The order of the levels of the smeared Cornell potential for charmonium

In the continuum in three dimensions, H = −0.625∇² + V(r), in GeV and GeV⁻¹, for two quarks of mass 1.6, with V(r) = −0.6 erf(2r)/r + 0.18r. A level's label starts with its number of radial nodes plus one. In what order do the lowest levels come, and how short a proof does each step have?

Bounds are rounded outwards (lower ones down, upper ones up), and each staircase's heights away from the curve that it bounds, sometimes with an extra margin. Gaps between levels come from the printed numbers.

At a fixed energy ε, the reduced radial function obeys w″ = Qw, with Q = ℓ(ℓ + 1)/r² + 1.6(V − ε). By Sturm's theorem its zeros count the sector's levels below ε, and raising Q can only remove zeros. So a staircase above Q can prove that one level is below ε, and a staircase below Q that the next is above. The table lists consecutive levels from a validated integration, with the running number of states, not counting spin. It then gives the uncertified kinetic energy, the gap to the next level, between the middles of their intervals and relative to the lower one's kinetic energy, a separating ε, and the fewest steps found for the two staircases, with at most 60 each and round radii.

level | E between | states | ⟨T⟩ | gap | ε | steps
1s | 0.2722 and 0.2723 | 1 | 0.350 | 122% | 0.5 | 5 + 2
1p | 0.6999 and 0.7000 | 4 | 0.386 | 48% | 0.79 | 11 + 11
2s | 0.8840 and 0.8841 | 5 | 0.445 | 26% | 0.94 | 20 + 7
1d | 0.9985 and 0.9986 | 10 | 0.443 | 37% | 1.08 | 10 + 10
2p | 1.1624 and 1.1625 | 13 | 0.504 | 17% | 1.22 | 21 + 15
1f | 1.2472 and 1.2473 | 20 | 0.504 | 15% | 1.27 | 26 + 22
3s | 1.3239 and 1.3240 | 21 | 0.556 | 14% | 1.36 | 36 + 21
2d | 1.3999 and 1.4000 | 26 | 0.559 | 12% | 1.45 | 22 + 21
1g | 1.4688 and 1.4689 | 35 | 0.565 | – | – | –

Two of these pairs of staircases are written out below. On a step of height ±k², let a be k times its length. Then y = w′/w becomes k(y + k tanh a)/(k + y tanh a) for +k², and k(y − k tan a)/(k + y tan a) for −k². w starts at zero, and the last step adds a zero if it's entered with y < −k. A wall is an infinitely high step, which starts w at zero or ends the count. Each row gives the radius where a step ends, its height (proved in interval arithmetic), a, the new y and the zeros so far. The proof itself uses unrounded a and y.

For 1p < 0.79, Q = 2/r² − 1.264 + 0.288r − 0.96 erf(2r)/r, and a staircase above Q must give at least one zero:
r | height | a | y | zeros
0.41 | wall | – | ∞ | 0
0.76 | 8.987 | 1.049 | 3.836 | 0
1.1 | 1.195 | 0.3717 | 1.880 | 0
1.5 | −0.165 | 0.1625 | 1.031 | 0
2.65 | −0.578 | 0.8743 | 0.04653 | 0
3.2 | −0.447 | 0.3677 | −0.2055 | 0
3.7 | −0.311 | 0.2788 | −0.4083 | 0
4.3 | −0.14 | 0.2245 | −0.6575 | 0
5.2 | 0.123 | 0.3156 | −1.289 | 0
7.9 | 0.922 | 2.593 | 1.037 | 1
∞ | wall | – | – | 1

For 2s > 0.79, Q = 0.016(−79 + 18r − 60 erf(2r)/r), and a staircase below Q must give at most one zero:
r | height | a | y | zeros
0.52 | −3.44 | 0.9645 | 1.286 | 0
0.83 | −2.7 | 0.5094 | 0.2564 | 0
1.15 | −2.16 | 0.4703 | −0.4508 | 0
2.45 | −1.77 | 1.730 | 2.522 | 1
3.1 | −0.96 | 0.6369 | 0.6189 | 1
3.6 | −0.69 | 0.4153 | 0.1901 | 1
4.1 | −0.5 | 0.3536 | −0.06445 | 1
4.6 | −0.32 | 0.2828 | −0.2367 | 1
5.3 | −0.15 | 0.2711 | −0.4148 | 1
6.3 | 0.08 | 0.2828 | −0.5653 | 1
∞ | 0.39 | – | k ≈ 0.6245 | 1

For 2s < 0.94, Q = 0.032(−47 + 9r − 30 erf(2r)/r), and a staircase above Q must give at least two zeros:
r | height | a | y | zeros
0.48 | −3.01 | 0.8328 | 1.578 | 0
0.67 | −2.66 | 0.3099 | 0.8060 | 0
0.85 | −2.37 | 0.2771 | 0.3204 | 0
1.05 | −2.11 | 0.2905 | −0.1068 | 0
1.25 | −1.91 | 0.2764 | −0.5101 | 0
1.5 | −1.71 | 0.3269 | −1.099 | 0
1.9 | −1.46 | 0.4833 | −3.315 | 0
3.1 | −0.92 | 1.151 | 0.8102 | 1
3.5 | −0.77 | 0.3510 | 0.3654 | 1
3.8 | −0.66 | 0.2437 | 0.1469 | 1
4 | −0.59 | 0.1536 | 0.02720 | 1
4.3 | −0.48 | 0.2078 | −0.1179 | 1
4.5 | −0.42 | 0.1296 | −0.2073 | 1
4.8 | −0.32 | 0.1697 | −0.3246 | 1
5.2 | −0.19 | 0.1744 | −0.4620 | 1
5.7 | −0.03 | 0.08660 | −0.6209 | 1
6.3 | 0.16 | 0.2400 | −0.8301 | 1
7.1 | 0.41 | 0.5122 | −1.359 | 1
9.9 | 1.26 | 3.143 | 1.167 | 2
∞ | wall | – | – | 2

For 1d > 0.94, Q = 6/r² − 1.504 + 0.288r − 0.96 erf(2r)/r, and a staircase below Q must give no zeros:
r | height | a | y | zeros
1.35 | 1.465 | 1.634 | 1.306 | 0
2 | 0.091 | 0.1961 | 0.7423 | 0
4.2 | −0.297 | 1.199 | −0.1458 | 0
4.9 | −0.183 | 0.2994 | −0.3106 | 0
5.7 | −0.039 | 0.1580 | −0.4564 | 0
6.9 | 0.153 | 0.4694 | −0.5828 | 0
∞ | 0.47 | – | k ≈ 0.6856 | 0